N-representability conditions along a potential curve: starting from 4 electrons in 6 orbitals of the molecule [BeH][AlH2]

We compare three geometries.
A. The molecule AlBeH₃ (SMILES [BeH][AlH2]). Its heavy atoms lie in the xy plane. Bond lengths in Å: Be–Al 2.29; Al–H4 1.59.
B. The molecule AlBeH₃, with its Be–Al bond stretched from 2.29 to 3.60 Å. Its heavy atoms lie in the xy plane. Bond lengths in Å: Al–H4 1.59.
C. The molecule AlBeH₃, with its Be–Al bond stretched from 2.29 to 5.10 Å. Its heavy atoms lie in the xy plane. Bond lengths in Å: Al–H4 1.59.

We keep 4 electrons in 6 localized RHF/6-31G orbitals, and freeze the other 16. Filled in the mean field: 1 = σ(Al–H4), 2 = σ(Be–Al). Empty: 3 = p(Al), 4 = pz(Be), 5 = σ*(Be–Al), 6 = σ*(Al–H4).

H = Σ h_pq E_pq + ½ Σ (pq|rs)(E_pq E_rs − δ_qr E_ps), where E_pq = a_p†a_q + b_p†b_q, and a and b annihilate up and down electrons. Our bounds are for this finite model, defined by these rounded integrals, with h_pq = h_qp, (pq|rs) = (qp|rs) = (rs|pq) and all others zero. Repulsion integrals under 12 were replaced by their mean field. All energies are in millihartree. H leaves out the nuclear repulsion and the frozen electrons' energy, which change with the geometry, so only the gaps can be compared between geometries. Each integral is given at A/B/C.
h11 = −1439/−1384/−1346, h22 = −1297/−1004/−867, h33 = −991/−916/−872, h44 = −779/−604/−487, h55 = −782/−845/−775, h66 = −860/−798/−758, h12 = −58/−65/−92, h14 = −18/0/0, h15 = 51/−6/−37, h16 = 46/59/65, h25 = 67/112/129, h26 = −66/−68/−66, h35 = −16/−12/−7, h36 = 13/11/7, h46 = 69/24/6, h56 = 109/82/74
(11|11) = 528/526/520, (11|22) = 228/196/182, (11|33) = 278/275/272, (11|44) = 158/118/91, (11|55) = 243/206/180, (11|66) = 461/451/444, (22|22) = 426/315/257, (22|33) = 275/234/214, (22|44) = 308/243/200, (22|55) = 372/307/257, (22|66) = 251/215/198, (33|33) = 320/314/312, (33|44) = 183/135/100, (33|55) = 269/230/196, (33|66) = 284/278/277, (44|44) = 377/367/365, (44|55) = 293/263/240, (44|66) = 172/127/95, (55|55) = 354/320/278, (55|66) = 257/219/190, (66|66) = 439/425/417
(13|13) = 19/19/19, (15|15) = 13/13/15, (16|16) = 118/114/111, (23|23) = 26/24/26, (24|24) = 31/22/18, (25|25) = 72/89/105, (26|26) = 17/15/16, (35|35) = 18/16/14, (36|36) = 23/21/21, (45|45) = 23/25/23, (56|56) = 15/14/16
(11|12) = 0/12/26, (11|14) = 18/0/0, (11|15) = 0/33/48, (11|16) = −113/−108/−107, (11|25) = −43/−56/−64, (11|26) = 33/34/33, (11|56) = −15/−35/−47, (22|15) = −26/−21/−16, (22|16) = 33/24/21, (22|25) = 18/0/0, (22|56) = −16/0/0, (33|12) = 0/16/23, (33|16) = 28/27/27, (33|25) = −44/−64/−80, (44|12) = 0/0/−17, (44|15) = −19/−20/−24, (44|16) = 17/0/0, (44|25) = 68/82/96, (44|56) = −13/0/0, (55|15) = −18/−19/−18, (55|16) = 27/20/13, (55|25) = 18/18/25, (66|12) = 0/0/21, (66|14) = 12/0/0, (66|15) = 0/24/38, (66|16) = −95/−89/−87, (66|25) = −43/−60/−73, (66|26) = 23/22/20, (66|56) = 0/−24/−34
(12|25) = 0/−14/−20, (13|23) = 12/13/14, (13|36) = 19/18/18, (15|16) = 0/−22/−27, (16|56) = 0/15/21, (23|35) = −19/−19/−19, (23|36) = 13/0/12, (24|45) = 25/23/20, (26|56) = −12/−13/−14

We want one set of conditions that bounds the energy E of the lowest singlet well at all three geometries. Which are needed where? The variational 2-RDM (two-electron reduced density matrix) lower bound, or bootstrap, is a semidefinite program. Its unknowns are the one- and two-body moments (expectation values), and it minimizes ⟨H⟩ under conditions that the true state meets. The moments that it finds, the minimizer, need not be those of any state. They can be taken real, and averaged over spin rotations. We start with the sum rules ⟨N⟩ = 4, ⟨E_pq N⟩ = 4⟨E_pq⟩ and ⟨S²⟩ = 0, and with ⟨O†O⟩ ≥ 0 for every O that removes two electrons (the P condition), adds two (Q) or moves one (G). At each step we try further conditions, going on to larger ones, up to a limit, if none gains much. We shortlist them by their results, and from that list keep the cheapest that lowers the largest gap at least nine tenths as much as the best.

For orbital 1, say, α1 = a1†a1, β1 = b1†b1, α1′ = 1 − α1, n1 = E11, m1 = 2 − n1, S1 is its spin, and z1 and d1 project on zero and double occupation. Numbers are computed in floating point unless they are called proved. Proved bounds are rounded outwards. Unproved energies and gains can be off by 1 in their last digit, as we round them so that they add up. Working uses the printed numbers, an expectation value given without working uses the unrounded moments, and a 0 may be a small number rounded.

The upper bounds come from trial states. Their main configurations are given as the number of electrons in each orbital, with their weights rounded down.
At A, the lowest singlet eigenvector is at −3626.969, with 220000 97.8%, 020002 1.1%, 200020 0.50%, 200200 0.17%, 202000 0.10%, 112000 0.06%.
At B, the lowest singlet eigenvector is at −3189.967, with 220000 91.9%, 200020 5.9%, 020002 1.0%, 020011 0.18%, 110020 0.18%, 112000 0.14%.
At C, the lowest singlet eigenvector is at −2993.054, with 220000 75.0%, 200020 21.0%, 110020 1.4%, 020002 0.77%, 210010 0.37%, 020011 0.25%.

Step 1. P, Q and G leave gaps of 1.078, 1.543 and 2.346.

We look at A. We show a few of the moments, rounded, in units of 10⁻⁴. We mostly pick ones that differ a lot from the trial state's, or that a test below depends on.
moment | meaning | trial state | minimizer
m1m2 | holes in σ(Al–H4) times holes in σ(Be–Al) | 14 | 205
m1n3 | holes in σ(Al–H4) times electrons in p(Al) | 29 | 140
m2n6 | holes in σ(Be–Al) times electrons in σ*(Al–H4) | 14 | 146
n3n6 | electrons in p(Al) times electrons in σ*(Al–H4) | 2 | 84
E21² | a pair from σ(Al–H4) to σ(Be–Al) | 51 | 91
E61² | a pair from σ(Al–H4) to σ*(Al–H4) | −2094 | −2121
E31E32 | electrons from σ(Al–H4) to p(Al) and from σ(Be–Al) to p(Al) | −359 | −542
Against the trial state, the minimizer changes the terms of H that move no electrons by +2.10. Among the others, it saves most on moving two electrons from σ(Al–H4) and σ(Be–Al) to p(Al) (−0.44), then a pair from σ(Al–H4) to σ*(Al–H4) (−0.32), then a pair from σ(Be–Al) to p(Al) (−0.31).
With K = n3 + n4 + n5 + n6 electrons excited, ⟨K(K − 1)⟩/⟨K⟩ would be 1 for double excitations alone. It is 1.02 in the trial state and 1.78 in the minimizer, whose excitations come in larger bunches.

To find the numbered tests, we scan thousands of simple inequalities at the minimizer, and pick a few that it breaks, favouring short ones with a large estimated gain.

Erdahl's T2 condition is ⟨O†O + OO†⟩ ≥ 0 for any sum O of products of a creator followed by two annihilators. The three-body terms cancel.
(1) This tests the amplitude for moving a pair from σ(Al–H4) to σ(Be–Al) with the T2 operators u = b2†a1a6 and v = b1†a2a6, writing (u,v) for ⟨u†v + vu†⟩.
(u,u) = ⟨α1β2′α6 + α1′β2α6′⟩ = ⟨½ m1 − ¼ m1m2 − ¼ m1n6 + ¼ m2n6 + ⅓ S1·S2 + ⅓ S1·S6 + ⅓ S2·S6⟩ = ½(274) − ¼(205) − ¼(482) + ¼(146) + ⅓(−11) + ⅓(0) + ⅓(−2) ≈ −2.6, which is already impossible
(v,v) = ⟨β1′α2α6 + β1α2′α6′⟩ = ⟨½ m2 − ¼ m1m2 + ¼ m1n6 − ¼ m2n6 + ⅓ S1·S2 + ⅓ S1·S6 + ⅓ S2·S6⟩ = ½(208) − ¼(205) + ¼(482) − ¼(146) + ⅓(−11) + ⅓(0) + ⅓(−2) ≈ 132
(u,v) = ⟨−a2†b2†b1a1⟩ = ⟨−½ E21²⟩ = −½(91) = −45.5
For O = 4u + v, (O,O) = 16(−2.6) + 132 + 8(−45.5) ≈ −274, which is impossible. The trial state gives 103. Mixing in 274/377 ≈ 73% of the trial state would repair it, so alone it can close at most that much of the gap.

We look at B.
moment | meaning | trial state | minimizer
m1m2 | holes in σ(Al–H4) times holes in σ(Be–Al) | 71 | 357
m1n3 | holes in σ(Al–H4) times electrons in p(Al) | 48 | 240
E21² | a pair from σ(Al–H4) to σ(Be–Al) | 131 | 245
E32² | a pair from σ(Be–Al) to p(Al) | −715 | −978
E31E32 | electrons from σ(Al–H4) to p(Al) and from σ(Be–Al) to p(Al) | −523 | −778
Against the trial state, the minimizer changes the terms of H that move no electrons by +2.83. Among the others, it saves most on moving two electrons from σ(Al–H4) and σ(Be–Al) to p(Al) (−0.66), then a pair from σ(Be–Al) to p(Al) (−0.63), then an electron from σ(Al–H4) to σ(Be–Al) (−0.56).
⟨K(K − 1)⟩/⟨K⟩ is 1.35, against 1.04 in the trial state.

(2) This tests the amplitude for moving a pair from σ(Al–H4) to σ(Be–Al) with the T2 operators u = b2†a1a6, v = b2†a1a2 and w = b1†a2a6.
(u,u) = ⟨α1β2′α6 + α1′β2α6′⟩ = ⟨½ m1 − ¼ m1m2 − ¼ m1n6 + ¼ m2n6 + ⅓ S1·S2 + ⅓ S1·S6 + ⅓ S2·S6⟩ = 0
(v,v) = ⟨α1α2β2′ + α1′α2′β2⟩ = ⟨½ m2 − z2 + ⅔ S1·S2⟩ = 13
(w,w) = ⟨β1′α2α6 + β1α2′α6′⟩ = ⟨½ m2 − ¼ m1m2 + ¼ m1n6 − ¼ m2n6 + ⅓ S1·S2 + ⅓ S1·S6 + ⅓ S2·S6⟩ = 660
(u,v) = ⟨−a6†a2α1′ + a6†a2β2′⟩ = ⟨½ E62m2 − ⅙ E62m1 − ⅙ E61E12⟩ = −10
(u,w) = ⟨−a2†b2†b1a1⟩ = ⟨−½ E21²⟩ = −123
(v,w) = ⟨a6†b2†b1a1⟩ = ⟨½ E21E61⟩ = −6
For O = 6u + 2v + w, (O,O) = 36(0) + 4(13) + 660 + 24(−10) + 12(−123) + 4(−6) = −1028, which is impossible. The trial state gives 618.

We look at C.
moment | meaning | trial state | minimizer
n3 | electrons in p(Al) | 91 | 199
m1m2 | holes in σ(Al–H4) times holes in σ(Be–Al) | 294 | 577
m1n3 | holes in σ(Al–H4) times electrons in p(Al) | 71 | 323
E21 | an electron from σ(Al–H4) to σ(Be–Al) | 859 | 942
E21² | a pair from σ(Al–H4) to σ(Be–Al) | 327 | 572
Against the trial state, the minimizer changes the terms of H that move no electrons by +4.37. Among the others, it saves most on moving an electron from σ(Al–H4) to σ(Be–Al) (−1.19), then a pair from σ(Al–H4) to σ*(Al–H4) (−0.90), then a pair from σ(Be–Al) to p(Al) (−0.79).

(3) This tests the amplitude for moving a pair from σ(Al–H4) to σ(Be–Al) with the T2 operators u = b2†a1a6, v = b6†a1a6 and w = b1†a2a6.
(u,u) = ⟨α1β2′α6 + α1′β2α6′⟩ = ⟨½ m1 − ¼ m1m2 − ¼ m1n6 + ¼ m2n6 + ⅓ S1·S2 + ⅓ S1·S6 + ⅓ S2·S6⟩ = 21
(v,v) = ⟨α1α6β6′ + α1′α6′β6⟩ = ⟨½ n6 − d6 + ⅔ S1·S6⟩ = 25
(w,w) = ⟨β1′α2α6 + β1α2′α6′⟩ = ⟨½ m2 − ¼ m1m2 + ¼ m1n6 − ¼ m2n6 + ⅓ S1·S2 + ⅓ S1·S6 + ⅓ S2·S6⟩ = 2171
(u,v) = ⟨b6†b2α1′ − b6†b2α6⟩ = ⟨−½ E62n6 + ⅓ E62m1 − ⅙ E61E12⟩ = 12
(u,w) = ⟨−a2†b2†b1a1⟩ = ⟨−½ E21²⟩ = −286
(v,w) = ⟨−a2†b6†b1a1⟩ = ⟨−½ E21E61⟩ = 40
For O = 7u − 3v + w, (O,O) = 49(21) + 9(25) + 2171 − 42(12) + 14(−286) − 6(40) = −1323, which is impossible. The trial state gives 1407. So alone it can close at most 1323/2730 ≈ 48% of the gap.

T1 is like T2, but for products of three annihilators. T2′ extends T2 by letting each of its two squares add its own single annihilators, on any of the same orbitals, to O. Braces limit O to some orbitals. Three sets in braces give the orbitals for each of O's three factors. We can ask that a few orbitals have a positive reduced density matrix, with only the electron numbers and spins that the other orbitals can complete. Its higher moments are new unknowns, shared with any other condition on those orbitals.
A condition's cost is its number of Lagrange multipliers: one for an equation or inequality, and r(r + 1)/2 for each spin block with r rows, which makes 2034 for P, Q and G. Its gain is the rise in the bound when we add it and solve again.
To search for good orbitals for a type of condition, we estimate the gains of many choices at one geometry, solve with up to three of the most promising, and list the best at that geometry. Other candidates may just take the orbitals of a numbered test. In all we solve with 17 conditions, and list 10.
condition | cost | gain at A | gain at B | gain at C | largest gap
(1) alone | 1 | 0.234 | 0.091 | 0.000 | 2.346
(3) alone | 1 | 0.320 | 0.230 | 0.122 | 2.224
T2 on {1,2} | 39 | 0.020 | 0.096 | 0.041 | 2.305
T2 on {1,2}†{6}{1,2} | 46 | 0.285 | 0.271 | 0.212 | 2.134
T2′ on {2,6}†{1}{6} | 58 | 0.126 | 0.012 | 0.000 | 2.346
density matrix of {1,2,6} | 91 | 0.650 | 0.614 | 0.666 | 1.680
T2 on {1,2,6}†{6}{1,2} | 99 | 0.379 | 0.301 | 0.220 | 2.126
(2) for every choice of orbitals | 120 | 0.277 | 0.204 | 0.071 | 2.275
T1 on {3}{1,2,6}{1,2,5,6} | 141 | 0.245 | 0.487 | 0.612 | 1.734
T2′ on {1,2}†{6}{1,2,6} | 146 | 0.334 | 0.293 | 0.239 | 2.107
We keep the density matrix of {1,2,6}, and the gaps become 0.428, 0.929 and 1.680.

Step 2. The largest gap is at C.
moment | meaning | trial state | minimizer
d3 | p(Al) doubly occupied | 38 | 68
m1n3 | holes in σ(Al–H4) times electrons in p(Al) | 71 | 267
n3n6 | electrons in p(Al) times electrons in σ*(Al–H4) | 4 | 121
E21 | an electron from σ(Al–H4) to σ(Be–Al) | 859 | 910
E35E63 | electrons from σ*(Be–Al) to p(Al) and from p(Al) to σ*(Al–H4) | 2 | 54

(4) This tests the amplitude for moving an electron from σ(Be–Al) to σ*(Be–Al) with the T2 operators u = b3†a3a5, v = b3†a2a3 and w = b3†a3a6.
(u,u) = ⟨α3β3′α5 + α3′β3α5′⟩ = ⟨½ n3 − d3 + ⅔ S3·S5⟩ = ½(164) − 68 + ⅔(−17) ≈ 2.7
(v,v) = ⟨α2α3β3′ + α2′α3′β3⟩ = ⟨½ n3 − d3 + ⅔ S2·S3⟩ = ½(164) − 68 + ⅔(−11) ≈ 6.7
(w,w) = ⟨α3β3′α6 + α3′β3α6′⟩ = ⟨½ n3 − d3 + ⅔ S3·S6⟩ = ½(164) − 68 + ⅔(3) = 16
(u,v) = ⟨−a5†a2α3 + a5†a2β3⟩ = ⟨⅙ E52n3 + ⅓ E32E53⟩ = ⅙(40) + ⅓(20) ≈ 13.3
(u,w) = ⟨a6†a5α3 − a6†a5β3⟩ = ⟨−⅙ E65n3 − ⅓ E35E63⟩ = −⅙(−71) − ⅓(54) ≈ −6.2
(v,w) = ⟨−a6†a2α3 + a6†a2β3⟩ = ⟨⅙ E62n3 + ⅓ E32E63⟩ = ⅙(29) + ⅓(−19) = −1.5
For O = 3u − 2v + w, (O,O) = 9(2.7) + 4(6.7) + 16 − 12(13.3) + 6(−6.2) − 4(−1.5) ≈ −124, which is impossible. The trial state gives 11.4.

We solve with 15 conditions, and list 6.
condition | cost | gain at A | gain at B | gain at C | largest gap
(4) alone | 1 | 0.000 | 0.019 | 0.068 | 1.612
(4) with any coefficients | 6 | 0.000 | 0.020 | 0.081 | 1.599
T1 on {2,3,5} | 37 | 0.000 | 0.000 | 0.031 | 1.649
T2 on {5,6} | 39 | 0.000 | 0.007 | 0.007 | 1.673
density matrix of {1,2,5} | 91 | 0.072 | 0.205 | 0.472 | 1.208
T1 on {3}{1,2,5,6}{1,2,5,6} | 157 | 0.024 | 0.225 | 0.427 | 1.253
We keep the density matrix of {1,2,5}, and the gaps become 0.356, 0.724 and 1.208.

Step 3. The largest gap is at C.
moment | meaning | trial state | minimizer
d3 | p(Al) doubly occupied | 38 | 55
m1n3 | holes in σ(Al–H4) times electrons in p(Al) | 71 | 199
n3n6 | electrons in p(Al) times electrons in σ*(Al–H4) | 4 | 94
E21 | an electron from σ(Al–H4) to σ(Be–Al) | 859 | 908
E32E53 | electrons from σ(Be–Al) to p(Al) and from p(Al) to σ*(Be–Al) | −3 | 21

(5) This tests the amplitude for moving an electron from σ(Be–Al) to σ*(Be–Al) with the T2 operators u = b3†a2a3 and v = b3†a3a5.
(u,u) = ⟨α2α3β3′ + α2′α3′β3⟩ = ⟨½ n3 − d3 + ⅔ S2·S3⟩ = ½(137) − 55 + ⅔(−10) ≈ 6.8
(v,v) = ⟨α3β3′α5 + α3′β3α5′⟩ = ⟨½ n3 − d3 + ⅔ S3·S5⟩ = ½(137) − 55 + ⅔(−13) ≈ 4.8
(u,v) = ⟨−a5†a2α3 + a5†a2β3⟩ = ⟨⅙ E52n3 + ⅓ E32E53⟩ = ⅙(25) + ⅓(21) ≈ 11.2
For O = u − v, (O,O) = 6.8 + 4.8 − 2(11.2) = −10.8, which is impossible. The trial state gives 1.5.

Doublet or quartet limits O to that spin.
We solve with 30 conditions, and list 10. From a long list like this one we also drop some at random, but never the best of all at that geometry.
condition | cost | gain at A | gain at B | gain at C | largest gap
(5) alone | 1 | 0.000 | 0.004 | 0.034 | 1.174
density matrix of {5,6} | 15 | 0.000 | 0.002 | 0.000 | 1.208
T2 on {5,6} | 39 | 0.000 | 0.002 | 0.000 | 1.208
T2′ on {5,6} | 81 | 0.000 | 0.002 | 0.000 | 1.208
density matrix of {1,2,3} | 91 | 0.100 | 0.224 | 0.252 | 0.956
T2′ on {1,2,5,6}†{5}{6} | 146 | 0.000 | 0.006 | 0.010 | 1.198
T2′ on {1,2,3}†{2,3}{3,5} | 480 | 0.001 | 0.021 | 0.061 | 1.147
density matrix of {1,2,5,6} | 507 | 0.161 | 0.555 | 0.993 | 0.215
quartet T2 on {1,3,5,6}†{1,3,5,6}{2,3,5,6} | 820 | 0.049 | 0.260 | 0.600 | 0.608
T1 on {1,2,3,5,6} | 875 | 0.046 | 0.295 | 0.694 | 0.514
We keep the density matrix of {1,2,5,6}, and the gaps become 0.195, 0.169 and 0.215.

The non-parallelity error, the largest gap less the smallest, has gone from 1.268 to 0.046. For comparison, P, Q and G would leave 0.354, 0.382 and 0.651 with all of T1 at a cost of 2695, or 0.007, 0.011 and 0.014 with all of T2′ at a cost of 30201.

For the conditions that we kept, the Lagrange multipliers write H as a constant plus terms with nonnegative expectation values (a sum-of-squares certificate, too long to print). Rounding them and the trial states, checking in exact arithmetic and rounding the result outwards proves −3627.164 ≤ E(A) ≤ −3626.969, −3190.137 ≤ E(B) ≤ −3189.966 and −2993.270 ≤ E(C) ≤ −2993.054.
Evaluating the certificate in the trial state shows where the remaining gap at C is, rounded so as to add up: 0.054 in P, 0.033 in Q, 0.089 in G, 0.003 in the density matrix of {1,2,6}, 0.010 in the density matrix of {1,2,5} and 0.026 in the density matrix of {1,2,5,6}.